Completing the square for a quartic single well

(a) A particle on the line has H = −d²/dx² + V with V = 4x⁴ + x/4 (ħ²/2m = 1). E₀ is its lowest energy. Bound E₀ from below by factorizing H, and from above by a trial state.
(b) As in (a), with V = 4x⁴ + 2x.

Bounds are rounded outwards (lower ones down, upper ones up). Gaps, and the percentages by which bounds miss, come from the rounded numbers as printed.

(a) For real W(x), integrating ‖ψ′ + Wψ‖² by parts gives H = A†A + U, with A = d/dx + W and U = V + W′ − W². As A†A ≥ 0, E₀ ≥ inf U, and a number lies under U if the difference can be written with no negative term.

With W = ax, U = 4x⁴ − a²x² + x/4 + a, and inf U is largest near a = 1.54. For W = 3x/2,
  W′ = 3/2 and W² = 9x²/4
  U = 4x⁴ − 9x²/4 + x/4 + 3/2
  U − 1 = 4x⁴ − 9x²/4 + x/4 + 1/2 = 4(x² − 1/3)² + (5/12)(x + 3/10)² + 13/720 ≥ 0
so E₀ ≥ 1.

Upper bound. The mean energy of any trial state is at least E₀. Take ψ = φ = e^(−5x²/4), so that ψ′/φ = −5x/2. Averaging over the normalized φ², x is Gaussian with mean 0 and variance 1/5, so ⟨x⟩ = 0, ⟨x²⟩ = 1/5 and ⟨x⁴⟩ = 3/25. Then
  kinetic = ⟨25x²/4⟩ = 5/4
  potential = ⟨4x⁴ + x/4⟩ = 12/25
and E₀ ≤ 5/4 + 12/25 = 173/100 = 1.73.

So 1.00 ≤ E₀ ≤ 1.73, a gap of 42% of the zero-point energy (1.73). Numerically (uncertified) E₀ ≈ 1.680. On the same scale the lower bound misses it by 39%, and the upper by 2.9%. In the numerical state, ⟨A†A⟩ makes up 20% of E₀ − 1 and ⟨U − 1⟩ the other 80%.

(b) With W = ax, U = 4x⁴ − a²x² + 2x + a, and inf U is largest near a = 1.26. For W = x,
  W′ = 1 and W² = x²
  U = 4x⁴ − x² + 2x + 1
  U + 1/16 = 4x⁴ − x² + 2x + 17/16 = 4(x² − 3/8)² + 2(x + 1/2)² ≥ 0
so E₀ ≥ −1/16 > −0.07.

With W = bx + a, U = 4x⁴ − b²x² + (2 − 2ab)x + b − a², and inf U is largest near a = 0.568 and b = 1.76. For W = 2x + 1/2,
  W′ = 2 and W² = 4x² + 2x + 1/4
  U = 4x⁴ − 4x² + 7/4
  U − 3/4 = 4x⁴ − 4x² + 1 = 4(x² − 1/2)² ≥ 0
so E₀ ≥ 3/4 = 0.75.

With W = kx² + bx + a, U = (4 − k²)x⁴ − 2bkx³ − (2ak + b²)x² + (−2ab + 2k + 2)x + b − a², and inf U is largest near a = 0.413, b = 1.50 and k = −0.653. For W = −5x²/6 + 4x/3 + 1/3,
  W′ = 4/3 − 5x/3 and W² = 25x⁴/36 − 20x³/9 + 11x²/9 + 8x/9 + 1/9
  U = 119x⁴/36 + 20x³/9 − 11x²/9 − 5x/9 + 11/9
  U − 1 = 119x⁴/36 + 20x³/9 − 11x²/9 − 5x/9 + 2/9 = (119/36)(x² + 40x/119 − 1/4)² + 163x²/2856 + 1/64 ≥ 0
so E₀ ≥ 1.

Upper bound. Take ψ = φ = e^(−5(x + 1/4)²/4), so that ψ′/φ = −5x/2 − 5/8. Averaging over the normalized φ², x is Gaussian with mean −1/4 and variance 1/5, so ⟨x⟩ = −1/4, ⟨x²⟩ = 21/80 and ⟨x⁴⟩ = 1273/6400. Then
  kinetic = ⟨25x²/4 + 25x/8 + 25/64⟩ = 105/64 − 25/32 + 25/64 = 5/4
  potential = ⟨4x⁴ + 2x⟩ = 1273/1600 − 1/2 = 473/1600
and E₀ ≤ 5/4 + 473/1600 = 2473/1600 < 1.55.

A more flexible state does better. Take ψ = (1 + x/2)φ with φ = e^(−(x + 1/2)²), so that ψ′/φ = −x² − 5x/2 − 1/2. Averaging over the normalized φ², x is Gaussian with mean −1/2 and variance 1/4, so ⟨x⟩ = −1/2, ⟨x²⟩ = 1/2, ⟨x³⟩ = −1/2, ⟨x⁴⟩ = 5/8, ⟨x⁵⟩ = −13/16 and ⟨x⁶⟩ = 19/16. Then
  norm = ⟨x²/4 + x + 1⟩ = 1/8 − 1/2 + 1 = 5/8
  kinetic = ⟨x⁴ + 5x³ + 29x²/4 + 5x/2 + 1/4⟩ = 5/8 − 5/2 + 29/8 − 5/4 + 1/4 = 3/4
  potential = ⟨x⁶ + 4x⁵ + 4x⁴ + x³/2 + 2x² + 2x⟩ = 19/16 − 13/4 + 5/2 − 1/4 + 1 − 1 = 3/16
and E₀ ≤ (3/4 + 3/16)/(5/8) = 3/2 = 1.5.

So 1.00 ≤ E₀ ≤ 1.50, a gap of 22% of the zero-point energy (2.23). Numerically (uncertified) E₀ ≈ 1.477. On the same scale the lower bounds −0.07, 0.75 and 1.00 miss it by 69%, 33% and 21%, and the upper bounds 1.55 and 1.50 by 3.3% and 1.0%. In the numerical state, and for the last W, ⟨A†A⟩ makes up 34% of E₀ − 1 and ⟨U − 1⟩ the other 66%.